Weighted clusters for the spin-1/2 ring-exchange model on the star lattice with centred dodecagons, J = (1, 1, 1), K = 0.5

Spins 1/2 sit on the infinite star lattice with centred dodecagons. Its 2D cell has seven sites (A, B1 to B6), and B5(1,−1) is B5 shifted by (1,−1) cells. Each cell's 21 bonds form three symmetry classes:
class 1, J₁ = 1: B1–B2, B1–B3, B2–B3, B4–B5, B4–B6, B5–B6 (making triangles)
class 2, J₂ = 1: B1–B5(1,−1), B2–B4, B3–B6(1,0) (making dimers)
class 3, J₃ = 1: A–B1(0,1), A–B1(−1,1), A–B2, A–B2(0,1), A–B3, A–B3(−1,1), A–B4, A–B4(0,1), A–B5, A–B5(1,0), A–B6(1,0), A–B6(0,1) (spokes, making a connected net)
H = Σ J Sᵢ·Sⱼ + K Σ R counts each bond once, with K = 0.5 and ħ = 1. Each cell has a term R on the rings A–B1(0,1)–A(1,0)–B5(1,0), A–B2(0,1)–A(0,1)–B4(0,1) and A–B3–A(1,−1)–B6(1,0). It is the cyclic permutation of the four spins plus its inverse. Bound the ground-state energy per site, e.

Bounds are rounded outwards (lower ones down, upper ones up). Unless stated otherwise, gaps and percentages come from the printed numbers.

Let c₁, c₂, c₃ be the means of ⟨S·S⟩ over each class and r that of ⟨R⟩ over the rings. Then e = (6/7)c₁ + (3/7)c₂ + (12/7)c₃ + (3/14)r. One bond has S·S = −3/4, 1/4 at total spin 0, 1, with levels −0.75, 0.25. R lies between −2 and 2. Term by term, e ≥ −3 × 0.75 − (3/7) × 1 > −2.6786.

Any state bounds e from above. These repeat a unit along the given cell vectors, perhaps with commuting or disjoint gates on top, so that interval arithmetic can evaluate them on the infinite lattice.
optimized unit | repeated by | e ≤
28 unentangled spins | (2,0) (0,2) | −0.3471
one 14-site cluster | (1,0) (1,−2) | −0.5411
one 14-site cluster joined by three 4-site gates | (1,0) (1,−2) | −0.5853

For Anderson's cluster bound, spread one cell's total couplings, 6 for c₁, 3 for c₂, 12 for c₃ and 1.5 for r, over the matching terms in a cluster, to make an operator W. Averaged over its symmetry copies, ⟨W⟩ = 7e in the ground state, so e ≥ λ/7 for its lowest eigenvalue λ. The weights can be tuned, and other terms added with weights that cancel over equivalent places, since neither changes that average. These are six of 47 clusters tried with tuned weights, each the best trade-off of bound and simplicity in its size range, except V, picked as a weaker contrast:
I, B1 with its five neighbours and one further site: B1, B5(1,−1), B2, B3, A, A(0,−1), A(1,−1)
II, a class-1 triangle with its six neighbours: B1, B2, B3, A, A(0,−1), A(1,−1), B4, B6(1,0), B5(1,−1)
III, B1 with its five neighbours and five further sites: B1, B5(1,−1), B2, B3, A, A(0,−1), A(1,−1), B4, B6(1,0), B4(1,−1), B6(1,−1)
IV, a class-2 bond with its six neighbours and five further sites: B1, B5(1,−1), A(0,−1), B2, B3, A(1,−1), B4(1,−1), B6(1,−1), B4, A, B6(1,0), B2(1,−1), A(1,−2)
V, B1 with its five neighbours and seven further sites: B1, B5(1,−1), B2, B3, A, A(0,−1), A(1,−1), B4, B6(1,0), B4(1,−1), B6(1,−1), B4(0,−1), B6(2,−1)
VI, a class-2 bond with its six neighbours and six further sites: B1, B5(1,−1), A(0,−1), A(1,−1), B2, B3, B4(1,−1), B6(1,−1), A, A(1,−2), B4, B3(0,−1), B6(1,0), B2(1,−1)

The table has certified lower bounds on e, with the number of free weights in brackets. The gap is from a row's best bound to the best trial state's energy, relative to 0.6389, that state's depth below the infinite-temperature energy 3/56.
cluster | sites | bonds by class | equal weights | tuned weights | added pair terms | added four-site terms | gap | seconds
I | 7 | 3+1+8 | −1.0555 | −0.8908 (4) | −0.8793 (6) | −0.8493 (21) | 41% | 0.1
II | 9 | 3+3+12 | −0.7888 | −0.7704 (1) | none free | none free | 29% | 0.1
III | 11 | 6+3+14 | −0.8358 | −0.7590 (11) | −0.7549 (19) | not run | 27% | 0.6
IV | 13 | 6+4+18 | −0.8022 | −0.7463 (28) | −0.7433 (64) | not run | 25% | 10
V | 13 | 6+3+16 | −0.8517 | −0.7588 (12) | −0.7549 (23) | not run | 27% | 4
VI | 14 | 6+5+20 | −0.7596 | −0.7394 (7) | −0.7369 (13) | not run | 24% | 2
On VI, tuned weights close 12% of the gap from −0.7596 and added pair terms 1.4%.

Number the sites of VI from 1 to 14. Each row's terms share its weight evenly.
for | terms | equal weight | mean in a ground state of that W | tuned weight
c₁ | 1–5, 1–6, 2–7, 2–8 | 4 | −0.234 | 4
c₁ | 5–6, 7–8 | 2 | −0.200 | 2
c₂ | 1–2 | 0.6 | −0.267 | 1.2
c₂ | 5–11, 6–13, 7–14, 8–12 | 2.4 | −0.314 | 1.8
c₃ | 1–3, 1–4, 2–3, 2–4 | 2.4 | −0.108 | 4.4
c₃ | 3–5, 3–8, 4–6, 4–7 | 2.4 | −0.029 | 2.9
c₃ | 3–11, 3–12, 4–13, 4–14 | 2.4 | −0.136 | 2.4
c₃ | 5–9, 6–9, 7–10, 8–10 | 2.4 | −0.124 | 1.4
c₃ | 9–11, 9–13, 10–12, 10–14 | 2.4 | −0.168 | 0.9
r | 3–1–4–2 | 0.3 | −0.879 | 0.5
r | 3–5–9–11, 3–12–10–8, 9–6–4–13, 10–14–4–7 | 1.2 | −1.204 | 1
Equal weights let c₃ be −0.168 on 9–11 but −0.029 on the equivalent 3–5. Tuning gives these two terms the weights 0.23 and 0.73, and both means become −0.114 in a mixture of the tuned W's lowest states. For total Sᶻ = 0, 1, 2, 3, 4, W's lowest levels are −5.1759, −5.1181, −5.0624, −4.5694, −3.0746, and no other sector goes below the least of them. With these rounded weights, interval Cholesky factorization proves W ≥ −5.1760, so e ≥ −0.7395. The table's −0.7394 comes from a separate certificate, with the weights tuned to seven decimals.

That optimum still tells apart operators that the lattice makes equivalent. Added terms equalize the sets (a), (b) and (c) in turn, each the best of up to four tried, using three of the six further free weights.
set | added terms | mean just before its turn | weight
(a) | S·S on 1–9, 2–10 | 0.040 | −0.89
(a) | S·S on 3–6, 3–7, 4–5, 4–8 | 0.069 | 0.89
(b) | S·S on 1–10, 2–9 | 0.000 | −0.64
(b) | S·S on 3–13, 3–14, 4–11, 4–12 | 0.028 | 0.64
(c) | S·S on 3–4 | −0.041 | 0.12
(c) | S·S on 3–9, 3–10, 4–9, 4–10 | −0.068 | −0.12
The eleven earlier weights are now 4.13, 1.87, 1.2, 1.8, 4.18, 3.25, 2.48, 1.16, 0.93, 0.54, 0.96. With this rounding, W ≥ −5.1606, so e ≥ −0.7373, a gain of 0.0022. With unrounded weights, the three steps bring 26%, 62% and 12% of the gain. The table's −0.7369 comes from a separate certificate, with all 13 free weights tuned to seven decimals.

The best lower bound is the table's entry for VI with added pair terms, whose certificate isn't printed. So −0.7369 ≤ e ≤ −0.5853, which is 0.2382 to 0.3898 below the unentangled state's −0.3471.
uncertified mean | optimum of cluster VI | best trial state | difference × coefficient in e
c₁ | −0.2143 | −0.1580 | 0.0483
c₂ | −0.2812 | −0.3608 | −0.0341
c₃ | −0.1177 | −0.0892 | 0.0489
r | −1.0776 | −0.6648 | 0.0885
The last column adds up to 0.1516, which is cluster VI's gap.

Retuning cluster IV, without added terms, at other values of K gives these bounds, beside its uncertified means:
K | e ≥ | c₁ | c₂ | c₃ | r
−0.1 | −0.6112 | −0.21 | −0.20 | −0.20 | 0.22
0.1 | −0.6071 | −0.23 | −0.16 | −0.20 | −0.17
0.3 | −0.6564 | −0.23 | −0.19 | −0.15 | −0.92
0.7 | −0.8444 | −0.20 | −0.29 | −0.11 | −1.17
0.9 | −0.9465 | −0.20 | −0.30 | −0.11 | −1.21
1.3 | −1.1573 | −0.18 | −0.32 | −0.10 | −1.24
Used as a trial state at another K, the original ground state has energy e + ((3/7)r)(K − 0.5), which can't be below that row's bound. Since e ≤ −0.5853, K = 1.3 gives r ≥ (−1.1573 + 0.5853)/(12/35) ≥ −1.669 and K = −0.1 gives r ≤ (−0.6112 + 0.5853)/(−9/35) ≤ 0.101.